Temple's inequality for a lattice exciton on a pentagonal bipyramid

The bonds ⟨ij⟩ are 1–2, 1–5, 1–6, 1–7, 2–3, 2–6, 2–7, 3–4, 3–6, 3–7, 4–5, 4–6, 4–7, 5–6, 5–7. An electron hops with amplitude −t and a hole with −t′. They have energy U on the same site and V on bonded sites. Enclose the lowest eigenvalue E₀ for
  (a) t = 2; t′ = 3 on 1–2, 1–5, 2–3, 3–4, 4–5 and 2 elsewhere; U = −2; V = 0
  (b) t = 1 on 1–2, 1–5, 2–3, 3–4, 4–5 and 2 elsewhere; t′ = 1; U = −2; V = −2

Bounds on energies and overlaps are rounded outwards (lower ones down, upper ones up). Percentages come from the rounded numbers as printed.

(a) Let ψ depend on the particles' sites, in the order named. No off-diagonal element is positive, so by Perron–Frobenius some ground state is nonnegative and has every symmetry. Up to the site permutations (1 2 3 4 5), (6 7) and (1 2)(3 5), the amplitudes (with their weights) are ψ₁ on [1,1] (5), ψ₂ on [1,2] (10), ψ₃ on [1,3] (10), ψ₄ on [1,6] (10), ψ₅ on [6,1] (10), ψ₆ on [6,6] (2), ψ₇ on [6,7] (2). The weight w counts the configurations that share an amplitude. H is symmetric for the squared norm Σ wψ², and ⟨H⟩ = Σ wψ(Hψ)/Σ wψ². On the amplitudes, H acts as
  (Hψ)₁ = −2ψ₁ − 10ψ₂ − 4ψ₄ − 4ψ₅
  (Hψ)₂ = −5ψ₁ − 5ψ₃ − 4ψ₄ − 4ψ₅
  (Hψ)₃ = −5ψ₂ − 5ψ₃ − 4ψ₄ − 4ψ₅
  (Hψ)₄ = −2ψ₁ − 4ψ₂ − 4ψ₃ − 4ψ₄ − 2ψ₆ − 2ψ₇
  (Hψ)₅ = −2ψ₁ − 4ψ₂ − 4ψ₃ − 6ψ₅ − 2ψ₆ − 2ψ₇
  (Hψ)₆ = −10ψ₄ − 10ψ₅ − 2ψ₆
  (Hψ)₇ = −10ψ₄ − 10ψ₅

Delete row and column 2. What is left maps (2, 3, 3, 4, 5, 5) to (−32, −43, −48, −60, −80, −70), so none of its levels is below the smallest entry-by-entry ratio of the second vector to the first (Barta). By interlacing, the second level of these equations is at least β = −16. Then ⟨(H − E₀)(H − β)⟩ ≥ 0 gives E₀ ≥ ⟨H⟩ − σ²/(β − ⟨H⟩), for a state of variance σ² with ⟨H⟩ < β (Temple), while E₀ ≤ ⟨H⟩.

ψ = (3, 3, 3, 3, 3, 4, 3) has Hψ = (−60, −54, −54, −56, −62, −68, −60), and
  ⟨ψ|ψ⟩ = 45 + 90 + 90 + 90 + 90 + 32 + 18 = 455
  ⟨ψ|Hψ⟩ = −900 − 1620 − 1620 − 1680 − 1860 − 544 − 360 = −8584
  ⟨Hψ|Hψ⟩ = 18000 + 29160 + 29160 + 31360 + 38440 + 9248 + 7200 = 162568
So ⟨H⟩ = −8584/455 ≤ −18.8659 and σ² = 162568/455 − (8584/455)² ≈ 1.3688. In terms of the three sums, Temple's bound is (β⟨ψ|Hψ⟩ − ⟨Hψ|Hψ⟩)/(β⟨ψ|ψ⟩ − ⟨ψ|Hψ⟩), so E₀ ≥ [−16·(−8584) − 162568]/[−16·455 + 8584] = −3153/163 ≥ −19.3436.

ψ = (12, 11, 11, 11, 13, 14, 13) has Hψ = (−230, −211, −206, −210, −244, −268, −240), and
  ⟨ψ|ψ⟩ = 720 + 1210 + 1210 + 1210 + 1690 + 392 + 338 = 6770
  ⟨ψ|Hψ⟩ = −13800 − 23210 − 22660 − 23100 − 31720 − 7504 − 6240 = −128234
  ⟨Hψ|Hψ⟩ = 264500 + 445210 + 424360 + 441000 + 595360 + 143648 + 115200 = 2429278
So ⟨H⟩ = −128234/6770 ≤ −18.9415 and σ² = 2429278/6770 − (128234/6770)² ≈ 0.0492. Then E₀ ≥ [−16·(−128234) − 2429278]/[−16·6770 + 128234] ≥ −18.9583. This state's squared overlap with the ground state is at least (β − ⟨H⟩)/(β − E₀) (Eckart), and so by the lower bound at least 0.994.

Hence −18.9583 ≤ E₀ ≤ −18.9415, a gap of 0.099% of the trial energy's depth below the best unsymmetrized configuration (at −2). Numerically (uncertified) E₀ ≈ −18.9446, so the lower bound has 82% of the slack.

(b) Now
  (Hψ)₁ = −2ψ₁ − 4ψ₂ − 2ψ₄ − 4ψ₅
  (Hψ)₂ = −2ψ₁ − 2ψ₂ − 2ψ₃ − 2ψ₄ − 4ψ₅
  (Hψ)₃ = −2ψ₂ − 2ψ₃ − 2ψ₄ − 4ψ₅
  (Hψ)₄ = −ψ₁ − 2ψ₂ − 2ψ₃ − 4ψ₄ − 2ψ₆ − 2ψ₇
  (Hψ)₅ = −2ψ₁ − 4ψ₂ − 4ψ₃ − 4ψ₅ − ψ₆ − ψ₇
  (Hψ)₆ = −10ψ₄ − 5ψ₅ − 2ψ₆
  (Hψ)₇ = −10ψ₄ − 5ψ₅

Delete row and column 5. What is left maps (2, 2, 2, 4, 5, 4) to (−20, −20, −16, −44, −50, −40), so β = −11.

ψ = (2, 2, 2, 3, 3, 4, 3) has Hψ = (−30, −30, −26, −36, −39, −53, −45), and
  ⟨ψ|ψ⟩ = 20 + 40 + 40 + 90 + 90 + 32 + 18 = 330
  ⟨ψ|Hψ⟩ = −300 − 600 − 520 − 1080 − 1170 − 424 − 270 = −4364
  ⟨Hψ|Hψ⟩ = 4500 + 9000 + 6760 + 12960 + 15210 + 5618 + 4050 = 58098
So ⟨H⟩ = −4364/330 = −2182/165 ≤ −13.2242 and σ² = 58098/330 − (4364/330)² ≈ 1.1740. Then E₀ ≥ [−11·(−4364) − 58098]/[−11·330 + 4364] = −5047/367 ≥ −13.7521.

ψ = (6, 6, 5, 7, 8, 10, 8) has Hψ = (−82, −80, −68, −92, −106, −130, −110), and
  ⟨ψ|ψ⟩ = 180 + 360 + 250 + 490 + 640 + 200 + 128 = 2248
  ⟨ψ|Hψ⟩ = −2460 − 4800 − 3400 − 6440 − 8480 − 2600 − 1760 = −29940
  ⟨Hψ|Hψ⟩ = 33620 + 64000 + 46240 + 84640 + 112360 + 33800 + 24200 = 398860
So ⟨H⟩ = −29940/2248 = −7485/562 ≤ −13.3185 and σ² = 398860/2248 − (29940/2248)² ≈ 0.0462. Then E₀ ≥ [−11·(−29940) − 398860]/[−11·2248 + 29940] ≥ −13.3385. This state's squared overlap with the ground state is at least 0.991.

Hence −13.3385 ≤ E₀ ≤ −13.3185, a gap of 0.18% of the trial energy's depth below the best unsymmetrized configuration (at −2). Numerically E₀ ≈ −13.3224, so the lower bound has 81% of the slack.